Two qubits with ZZ coupling, and two modes with bond and transverse coupling

With Pauli matrices X, Y, Z and untruncated oscillators a and b, in units of a's quantum,
H = Z₁ + Z₂ + Z₁Z₂ + a†a + 0.5b†b + 0.5Z₁Z₂(a + a†) + 0.3X₁(b + b†).
Bound the ground energy E from below, by sums of squares and by constraints on the ground state's moments.

Bounds are rounded outwards (lower ones down, upper ones up). Gaps and percentages come from the printed numbers, unless stated otherwise.

H is real and commutes with Z₂ and Z₁(−1)^(b†b). A Ritz state with up to 8 quanta gives E ≤ −1.358645, which is S ≈ 0.359 below the uncoupled level at −1.000. Dropping the squares A†A with A = 0.5Z₁Z₂ + a and 0.5A†A with A = 0.6X₁ + b leaves −0.43 + Z₁ + Z₂ + Z₁Z₂, so E ≥ −1.4300, a gap of 0.20 S.

Any other squares A†A may be dropped too, if what remains acts on the qubits alone. Letting A combine a, a†, b, b† and qubit operators of the same symmetry gives no real gain. Further terms in A, the best pair first, with the runners-up in brackets:
iY₁Z₂b and iY₁Z₂b†: −1.3672, 88% closed (in their place, the pair with iY₁Z₂a would reach about −1.3672 and that with iY₁b −1.3781).

Pruned and rounded, such a certificate is H = R + Σ Qᵢⱼvᵢ†vⱼ, with Q positive semidefinite and given by its lower triangle:
v = (Z₁Z₂, a, a†, iY₁Z₂b, iY₁Z₂b†),
Q = [0.331; 0.444, 0.975; 0.056, 0, 0.025; 0.25, 0, 0.109, 0.487; 0.05, 0.109, 0, 0, 0.013].
Expanding reproduces H's terms with oscillators, here up to adjoints:
X₁b: 0.25 + 0.05 = 0.3
Z₁Z₂a: 0.444 + 0.056 = 0.5
a†a: 0.975 + 0.025 = 1
b†b: 0.487 + 0.013 = 0.5
iY₁Z₂ab: −0.109 + 0.109 = 0
What remains is R = −0.369 + Z₁ + Z₂ + Z₁Z₂, whose lowest eigenvalue gives E ≥ −1.369. This short version closes 85% of the first gap.

Allowing every A that is linear in the oscillators is the same as minimizing ⟨H⟩ over moments of degree 2 with all ⟨A†A⟩ ≥ 0, and gives −1.3672. An eigenstate also has ⟨[H, O]⟩ = 0, which that optimum violates. Of the most violated cases, these four gain most, with shares from unrounded bounds:
[H, Z₁Z₂a] = −0.5 − Z₁Z₂a − 0.6i(Y₁Z₂ab + Y₁Z₂b†a) has the mean 0.039. Imposed alone, it closes 10% of what is left.
[H, Z₁a] = −0.5Z₂ − Z₁a − 0.6i(Y₁ab + Y₁b†a) has the mean −0.039. Imposed alone, it closes 10% of what is left.
[H, X₁b] = −0.3 − 0.5X₁b + 2iY₁b + 2iY₁Z₂b + i(Y₁Z₂ab + Y₁Z₂a†b) has the mean 0.020. Imposed alone, it closes 3.2% of what is left.
[H, X₁Z₂b] = −0.3Z₂ + 2iY₁b − 0.5X₁Z₂b + 2iY₁Z₂b + i(Y₁ab + Y₁a†b) has the mean −0.020. Imposed alone, it closes 3.2% of what is left.
A ground state has ⟨O†[H, O]⟩ ≥ 0 as well, since O cannot lower its energy. The cases that limit the fourth moments are
O = a²: ⟨Z₁Z₂a†²a + 2a†²a²⟩ ≤ 0.
O = ab: ⟨0.3X₁a†b†a + 0.5Z₁Z₂a†b†b + 1.5a†b†ab⟩ ≤ 0.
O = b²: ⟨0.6X₁b†²b + b†²b²⟩ ≤ 0.

In the table O runs over the products whose commutator fits the degree, and ⟨Oᵢ†[H, Oⱼ]⟩ is a positive matrix.
constraints | moments | lower bound | gap/S | time
degree 2: squares | 35 | −1.3672 | 0.024 | 9 ms
and [H, O] | 35 | −1.3657 | 0.020 | 10 ms
and O†[H, O] | 35 | −1.3657 | 0.020 | 20 ms
degree 4: squares alone | 151 | −1.3672 | 0.024 | 70 ms
and O†[H, O] for O = a², ab, b² | 151 | −1.35893 | 7.9e-4 | 50 ms
and [H, O] | 151 | −1.35881 | 4.6e-4 | 0.1 s
and O†[H, O] | 151 | −1.358657* | 3.3e-5 | 0.3 s
*Proved, but the solver was too inaccurate to tell whether these constraints give more.
Squares of degree 4 alone gain nothing, as their quartic terms cannot cancel. The solver's residuals are bounded with the ground state's ‖aᵏψ‖ ≤ 0.5ᵏ and ‖bᵏψ‖ ≤ 0.6ᵏ, which follow from taking those powers for O. Maximizing ⟨H⟩ under the last row's constraints gives E ≤ −1.358573 with no trial state.

With ⟨H⟩ held below the Ritz bound, the sixth row encloses these moments of the equal mixture of ground states:
moment | first row's optimum (uncertified) | proved
⟨Z₁⟩ | within 1e-4 of 0 | [−0.69, 0.69]
⟨Z₂⟩ | −1.000 | [−1.000, −0.996]
⟨Z₁Z₂⟩ | within 1e-4 of 0 | [−0.69, 0.69]
⟨X₁b⟩ | −0.422 | [−0.405, −0.398]
⟨Z₁Z₂a⟩ | −0.408 | [−0.390, −0.386]
⟨a²⟩ | 0.204 | [0.193, 0.195]
⟨a†a⟩ | 0.180 | [0.162, 0.167]
⟨b†b⟩ | 0.229 | [0.206, 0.215]